A stack of six layers of electrons

Fermions with the Coulomb interaction fill parallel planes, each with density 1/(πr_s²) and a neutralizing background in that plane, with no tunnelling. In Hartree units, we bound the ground-state energy per particle, ε, for d = 4, 10 and 20.

Layer | Height z | Charge | r_s | Flavours | Principal masses
1 | 0 | −1 | 15 | 6 | 1
2 | d | −1 | 10 | 2 | 1
3 | 3d | −1 | 6 | 2 | 0.5, 2.5
4 | 4d | −1 | 10 | 1 | 1, 2
5 | 6d | −1 | 8 | 2 | 0.5, 2
6 | 7d | −1 | 8 | 2 | 1, 5

Bounds on ε are rounded outwards (lower ones down, upper ones up). Gaps and the trial's gain come from the printed numbers.

A layer with ν flavours has kinetic energy at least t = 1/(ν m r_s²), and its Fermi sea has the exchange energy −8/(3π√ν r_s), with m the masses' geometric mean and exchange reduced by the ellipse. From above, each layer is independently a sea, a polarized sea or a crystal (a polarized determinant of Gaussians on a triangular lattice). Let x be its share of the particles.

Layer | Share x | t | Exchange | Best state | Kinetic | Potential
1 | 64/1202 | 0.000741 | −0.0231 | crystal | 0.00890 | −0.0663
2 | 144/1202 | 0.00500 | −0.0600 | crystal | 0.0173 | −0.0974
3 | 400/1202 | 0.0124 | −0.0961 | polarized | 0.0248 | −0.1359
4 | 144/1202 | 0.00707 | −0.0842 | crystal | 0.0130 | −0.0974
5 | 225/1202 | 0.00781 | −0.0728 | crystal | 0.0248 | −0.1148
6 | 225/1202 | 0.00349 | −0.0721 | crystal | 0.0162 | −0.1218
So Σxt = 0.0077 and ε ≤ −0.096.

From below (Onsager, Lieb–Narnhofer), smear each charge of layer i, and its background, over a ball of radius Rᵢ, and let zᵢⱼ be the layers' distances. By Newton's theorem that can only lower repulsion. The smeared energy is positive, once the self-energies 3x/(5R) are added. A sheet's potential is −2πn|z|, so unsmearing the backgrounds costs xᵢ⟨|zᵢⱼ + h − h′| − zᵢⱼ⟩/r_s,j² for each ordered pair of layers, h and h′ being heights in their balls. Within a layer that's 18xR/(35r_s²). For hollow shells 3/5 and 18/35 become 1/2 and 2/3.

d = 4 | 1 | 2 | 3 | 4 | 5 | 6
R | 9.4 | 8 | 5.8 | 6.3 | 6.6 | 6.7
R/r_s | 0.63 | 0.80 | 0.97 | 0.63 | 0.83 | 0.84
self-energy | 0.0034 | 0.0090 | 0.0344 | 0.0114 | 0.0170 | 0.0168
own background | 0.0011 | 0.0049 | 0.0276 | 0.0039 | 0.0099 | 0.0101
The overlap 5–6 (6.6 + 6.7 > 4) costs 0.0045, 3–4 (5.8 + 6.3 > 4) costs 0.0039, 1–2 (9.4 + 8 > 4) costs 0.0016, 2–3 (8 + 5.8 > 8) costs 0.0006 and 4–5 (6.3 + 6.6 > 8) costs 0.0002. The remaining overlaps 1–3, 2–4, 3–5 and 4–6 together cost less than 0.0001. So ε ≥ 0.0077 − 0.0920 − 0.0575 − 0.0109, which certifies −0.153.

d = 10 | 1 | 2 | 3 | 4 | 5 | 6
R | 11.9 | 10.1 | 6.4 | 9.4 | 8.1 | 8.1
R/r_s | 0.79 | 1.0 | 1.1 | 0.94 | 1.0 | 1.0
self-energy | 0.0027 | 0.0071 | 0.0312 | 0.0076 | 0.0139 | 0.0139
own background | 0.0014 | 0.0062 | 0.0304 | 0.0058 | 0.0122 | 0.0122
The overlap 1–2 (11.9 + 10.1 > 10) costs 0.0005, 5–6 (8.1 + 8.1 > 10) costs 0.0004 and 3–4 (6.4 + 9.4 > 10) costs 0.0003. So ε ≥ 0.0077 − 0.0764 − 0.0682 − 0.0012, which certifies −0.139.

d = 20 | 1 | 2 | 3 | 4 | 5 | 6
R | 15.7 | 10.7 | 6.5 | 10.8 | 8.6 | 8.6
R/r_s | 1.0 | 1.1 | 1.1 | 1.1 | 1.1 | 1.1
self-energy | 0.0020 | 0.0067 | 0.0307 | 0.0067 | 0.0131 | 0.0131
own background | 0.0019 | 0.0066 | 0.0309 | 0.0067 | 0.0129 | 0.0129
The overlap 1–2 costs less than 0.0001. So ε ≥ 0.0077 − 0.0723 − 0.0719 − 0.0001, which certifies −0.137.

ε ≥ | d = 4 | d = 10 | d = 20
equal shells | −0.162 (R = 5.2) | −0.147 (R = 6.3) | −0.147 (R = 6.5)
unequal shells | −0.160 | −0.144 | −0.143
unequal balls | −0.153 | −0.139 | −0.137
best gap/0.104, the trial's gain over Σxt | 55% | 41% | 39%